Diffusion coefficient of a generalized exclusion process with up to 2 particles a site

Each site of an infinite chain holds 0 to 2 particles. Strings of adjacent sites change at these rates:
10 ⇌ 01: 4 both ways
11 ⇌ 02: 2 forward, 1 back
20 ⇌ 11: 1 forward, 2 back
21 ⇌ 12: 1 both ways
In equilibrium the sites are independent, and 0, 1, 2 have probabilities 1/11, 2/11, 8/11. Particles are conserved, so there is no gap: if nothing else is conserved, hydrodynamics predicts that a wave of small wave number k relaxes at the rate Dk². Bound the Green–Kubo coefficient D.

Bounds are rounded outwards (lower ones down, upper ones up). Percentages come from the printed bounds, and the one after “at least” is rounded down.

The density is 18/11, and the particle number's variance per site is χ = 50/121. By the Varadhan–Spohn formula, Dχ is the infimum of ΣPc(d + δG)². The sum is over the forward moves, of probability P, rate c and particle displacement d, and δG is the change in any weighted count G of local patterns. G = 0 gives Dχ ≤ (2/121)(4) + (4/121)(2) + (8/121) + (16/121) = 40/121, so D ≤ 4/5.

Upper bounds. Let N count a pattern, with * for any site. Scaling one count optimally removes b²/A, where b = ΣPc·d·δG and A = ΣPc·δG². For G = N(12) − N(21), the flux Pc, in units of 1/14641, splits by (d, δG) as (1, −1): 480, (1, 0): 3000, (1, 1): 832, (1, 2): 528. The distinct gains from a pattern of up to 3 sites that contains no 0, alone or less its mirror image:
G | b | A | D ≤
N(12) | 64/1331 | 0.1858 | 0.7699
N(112) | 128/14641 | 0.1528 | 0.7988
N(122) | 512/14641 | 0.1412 | 0.7791
N(12) − N(21) | 128/1331 | 0.23386 | 0.7043
N(112) − N(211) | 256/14641 | 0.05303 | 0.7861
N(122) − N(221) | 0.06994 | 0.1905 | 0.7379
Together, N(12) − N(21) and N(1*2) − N(2*1) have A = [[3424,−448], [−448,2496]]/14641 and b = (128/1331, 0). The weights −A⁻¹b = (−0.421, −0.0756) remove b·A⁻¹b, and give D ≤ 0.7020.

Lower bounds. Take other reversible rates a, of either sign, on the same moves, such that forward minus backward rates in a window equal h(window less its last site) − h(window less its first). Then ΣPa·δG = 0 for every G, and Cauchy–Schwarz gives Dχ ≥ (ΣPad)²/Σ(Pa²/c).
With each rule padded to 2 sites, take a = 1 for 10→01, 10 for 11→02, 5 for 20→11, 4 for 21→12. Then h = [1] + 5[2], where brackets test a pattern. So Dχ ≥ (146/121)²/(1313/242), and D ≥ 0.6493.
With each rule padded to 4 sites, take a = 8 for 0100→0010, 21 for 0101→0011, 7 for 0102→0012, 21 for 1100→1010, 34 for 1101→1011, 20 for 1102→1012, 7 for 2100→2010, 20 for 2101→2011, 6 for 2102→2012, 18 for 0110→0020, 22 for 0111→0021, 26 for 0112→0022, 16 for 1110→1020, 20 for 1111→1021, 24 for 1112→1022, 10 for 2110→2020, 14 for 2111→2021, 18 for 2112→2022, 9 for 0200→0110, 8 for 0201→0111, 5 for 0202→0112, 11 for 1200→1110, 10 for 1201→1111, 7 for 1202→1112, 13 for 2200→2110, 12 for 2201→2111, 9 for 2202→2112, 4 for 0210→0120, 6 for 0211→0121, 6 for 0212→0122, 6 for 1210→1120, 8 for 1211→1121, 8 for 1212→1122, 6 for 2210→2120, 8 for 2211→2121, 8 for 2212→2122. Then h = 8[*1*] + 13[*11] − [*12] + 9[*2*] + 2[*21] + 4[*22] − 13[1*1] + [1*2] + 13[11*] − 6[111] − 16[112] + 2[12*] + 13[121] − 3[122] + [2*1] + 4[2*2] − [21*] − 16[211] − 5[212] + 4[22*] − 3[221] − 8[222]. So Dχ ≥ (3208/1331)²/(296146/14641), and D ≥ 0.6950.

Optimizing over all patterns, or all such rates, within a window:
sites | independent choices of a | D ≥ | D ≤ | seconds
2 | 2 | 0.6494 | 0.7043 | <0.01
3 | 2 | 0.6494 | 0.7008 | 0.01
4 | 8 | 0.6952 | 0.70013 | 0.08
5 | 16 | 0.6959 | 0.70001 | 0.8
6 | 54 | 0.69912 | – | 0.4

So 0.69912 ≤ D ≤ 0.70001, a width of 0.13% of the upper bound. The uncorrelated estimate G = 0 is too high by at least 14%. With the same rates at other densities (a on 5 sites, G on 4):
density | bound from G = 0 | D ≥ | D ≤
34/107 | 1.734 | 1.558 | 1.601
22/23 | 1.047 | 0.8192 | 0.8514
150/79 | 0.8265 | 0.8009 | 0.8016
1314/667 | 0.9130 | 0.9088 | 0.9090